Three bosons around a charge 18 in a plasma of screening length 25/9

In atomic units and in the continuum, three bosons around a fixed nucleus have H = Σ (pᵢ²/2 − 18y(rᵢ)) + Σ y(rᵢⱼ), with y = e^(−0.36r)/r and three pairs. Bound the lowest energy E.

Final and intermediate bounds are rounded outwards (lower ones down, upper ones up). Gaps come from the printed bounds.

1. Hulthén's potential. The s levels of Hulthén's −18δ/(e^(δr) − 1) are −(18/k − kδ/2)₊²/2, for k = 1, 2, …. The same formula with k > ℓ bounds the others, as lowering the centrifugal 1/r² to δ²/(4 sinh²(δr/2)) keeps it solvable. With δ = 0.36 that potential lies below −18y, so without repulsion E ≥ −3·17.82²/2 ≥ −476.33.
δ = 0.72 fits better: with x = 0.36r, y exceeds δ/(e^(δr) − 1) by 0.36e^(−x)(1/x − 1/sinh x) ≤ 0.36x·e^(−x)/6 < 0.36/16. That costs at most 0.405 a particle, and E ≥ −3·(17.64²/2 + 0.405) ≥ −467.97.

2. Bazley's projection. That potential's ground state is (e^(−17.64r) − e^(−18.36r))/r, at −155.5848, and everything else lies at least 121.3056 higher. In it
⟨e^(0.36r)⟩ = (1/34.92 − 2/35.64 + 1/36.36)/(1/35.28 − 2/36 + 1/36.72) ≤ 1.031,
⟨r·e^(0.36r)⟩ = (1/34.92² − 2/35.64² + 1/36.36²)/(1/35.28 − 2/36 + 1/36.72) ≤ 0.08678.
As 1/y(r₁₂) ≤ (r₁ + r₂)e^(0.36(r₁ + r₂)), Cauchy–Schwarz makes y(r₁₂) at least 1/(2·1.031·0.08678) ≥ 5.588 times the projector on two such orbitals. With n particles in the orbital, the extra energy is at least 3·5.588 (n = 3), 5.588 + 121.3056 (n = 2), 2·121.3056 (n = 1) or 3·121.3056 (n = 0). So E ≥ −467.97 + 3·5.588 ≥ −451.21.

3. Trial states. In e^(−18r), ⟨y(r)⟩ = 4·18³/36.36² ≥ 17.6453. The distance u = r₁₂ has the density (2916u² + 104976u³ + 1259712u⁴)e^(−36u), so ⟨y(r₁₂)⟩ = 18³/(2·36.36²) + 2·18⁴/36.36³ + 4·18⁵/36.36⁴ ≤ 10.898. Hence E ≤ 3·(18²/2 − 18·17.6453) + 3·10.898 ≤ −434.15.
In e^(−17.4r), ⟨y(r)⟩ = 4·17.4³/35.16² ≥ 17.0455 and ⟨y(r₁₂)⟩ = 17.4³/(2·35.16²) + 2·17.4⁴/35.16³ + 4·17.4⁵/35.16⁴ ≤ 10.523. Hence E ≤ 3·(17.4²/2 − 18·17.0455) + 3·10.523 ≤ −434.74.

Result: −451.21 ≤ E ≤ −434.74. Relative to the trial state's total binding, 434.74, the gaps are 9.6% (δ = 0.36), 7.6% (δ = 0.72) and 3.8% (Bazley). With one particle fewer the energy is at least −2·(155.5848 + 0.405) + 5.588 ≥ −306.40, so the last one is bound by at least 128.34.

Second case. Three bosons around a fixed nucleus have H = Σ (pᵢ²/2 − 18y(rᵢ)) + Σ y(rᵢⱼ), with y = e^(−0.9r)/r and three pairs.

1. Hulthén's potential. With δ = 0.9 that potential lies below −18y, so without repulsion E ≥ −3·17.55²/2 ≥ −462.01.
δ = 1.8 fits better: with x = 0.9r, y exceeds δ/(e^(δr) − 1) by 0.9e^(−x)(1/x − 1/sinh x) ≤ 0.9x·e^(−x)/6 < 0.9/16. That costs at most 1.013 a particle, and E ≥ −3·(17.1²/2 + 1.013) ≥ −441.66.

2. Bazley's projection. That potential's ground state is (e^(−17.1r) − e^(−18.9r))/r, at −146.205, and everything else lies at least 120.285 higher. In it
⟨e^(0.9r)⟩ = (1/33.3 − 2/35.1 + 1/36.9)/(1/34.2 − 2/36 + 1/37.8) ≤ 1.080,
⟨r·e^(0.9r)⟩ = (1/33.3² − 2/35.1² + 1/36.9²)/(1/34.2 − 2/36 + 1/37.8) ≤ 0.09239.
As 1/y(r₁₂) ≤ (r₁ + r₂)e^(0.9(r₁ + r₂)), Cauchy–Schwarz makes y(r₁₂) at least 1/(2·1.080·0.09239) ≥ 5.010 times the projector on two such orbitals. With n particles in the orbital, the extra energy is at least 3·5.010 (n = 3), 5.010 + 120.285 (n = 2), 2·120.285 (n = 1) or 3·120.285 (n = 0). So E ≥ −441.66 + 3·5.010 = −426.63.

3. Trial states. In e^(−18r), ⟨y(r)⟩ = 4·18³/36.9² ≥ 17.1326. The distance u = r₁₂ has the density (2916u² + 104976u³ + 1259712u⁴)e^(−36u), so ⟨y(r₁₂)⟩ = 18³/(2·36.9²) + 2·18⁴/36.9³ + 4·18⁵/36.9⁴ ≤ 10.398. Hence E ≤ 3·(18²/2 − 18·17.1326) + 3·10.398 ≤ −407.96.
In e^(−17.3r), ⟨y(r)⟩ = 4·17.3³/35.5² ≥ 16.4339 and ⟨y(r₁₂)⟩ = 17.3³/(2·35.5²) + 2·17.3⁴/35.5³ + 4·17.3⁵/35.5⁴ ≤ 9.9614. Hence E ≤ 3·(17.3²/2 − 18·16.4339) + 3·9.9614 ≤ −408.61.

Result: −426.63 ≤ E ≤ −408.61. Relative to the trial state's total binding, 408.61, the gaps are 13.1% (δ = 0.9), 8.1% (δ = 1.8) and 4.4% (Bazley). With one particle fewer the energy is at least −2·(146.205 + 1.013) + 5.010 ≥ −289.43, so the last one is bound by at least 119.18.

Third case. Three bosons around a fixed nucleus have H = Σ (pᵢ²/2 − 18y(rᵢ)) + Σ y(rᵢⱼ), with y = e^(−1.8r)/r and three pairs.

1. Hulthén's potential. With δ = 1.8 that potential lies below −18y, so without repulsion E ≥ −3·17.1²/2 ≥ −438.62.
δ = 3.6 fits better: with x = 1.8r, y exceeds δ/(e^(δr) − 1) by 1.8e^(−x)(1/x − 1/sinh x) ≤ 1.8x·e^(−x)/6 < 1.8/16. That costs at most 2.025 a particle, and E ≥ −3·(16.2²/2 + 2.025) ≥ −399.74.

2. Bazley's projection. That potential's ground state is (e^(−16.2r) − e^(−19.8r))/r, at −131.22, and everything else lies at least 116.64 higher. In it
⟨e^(1.8r)⟩ = (1/30.6 − 2/34.2 + 1/37.8)/(1/32.4 − 2/36 + 1/39.6) ≤ 1.168,
⟨r·e^(1.8r)⟩ = (1/30.6² − 2/34.2² + 1/37.8²)/(1/32.4 − 2/36 + 1/39.6) ≤ 0.1032.
As 1/y(r₁₂) ≤ (r₁ + r₂)e^(1.8(r₁ + r₂)), Cauchy–Schwarz makes y(r₁₂) at least 1/(2·1.168·0.1032) ≥ 4.148 times the projector on two such orbitals. With n particles in the orbital, the extra energy is at least 3·4.148 (n = 3), 4.148 + 116.64 (n = 2), 2·116.64 (n = 1) or 3·116.64 (n = 0). So E ≥ −399.74 + 3·4.148 ≥ −387.30.

3. Trial states. In e^(−18r), ⟨y(r)⟩ = 4·18³/37.8² ≥ 16.3265. The distance u = r₁₂ has the density (2916u² + 104976u³ + 1259712u⁴)e^(−36u), so ⟨y(r₁₂)⟩ = 18³/(2·37.8²) + 2·18⁴/37.8³ + 4·18⁵/37.8⁴ ≤ 9.6303. Hence E ≤ 3·(18²/2 − 18·16.3265) + 3·9.6303 ≤ −366.74.
In e^(−17.3r), ⟨y(r)⟩ = 4·17.3³/36.4² ≥ 15.6313 and ⟨y(r₁₂)⟩ = 17.3³/(2·36.4²) + 2·17.3⁴/36.4³ + 4·17.3⁵/36.4⁴ ≤ 9.1994. Hence E ≤ 3·(17.3²/2 − 18·15.6313) + 3·9.1994 ≤ −367.55.

Result: −387.30 ≤ E ≤ −367.55. Relative to the trial state's total binding, 367.55, the gaps are 19.3% (δ = 1.8), 8.8% (δ = 3.6) and 5.4% (Bazley). With one particle fewer the energy is at least −2·(131.22 + 2.025) + 4.148 ≥ −262.35, so the last one is bound by at least 105.2.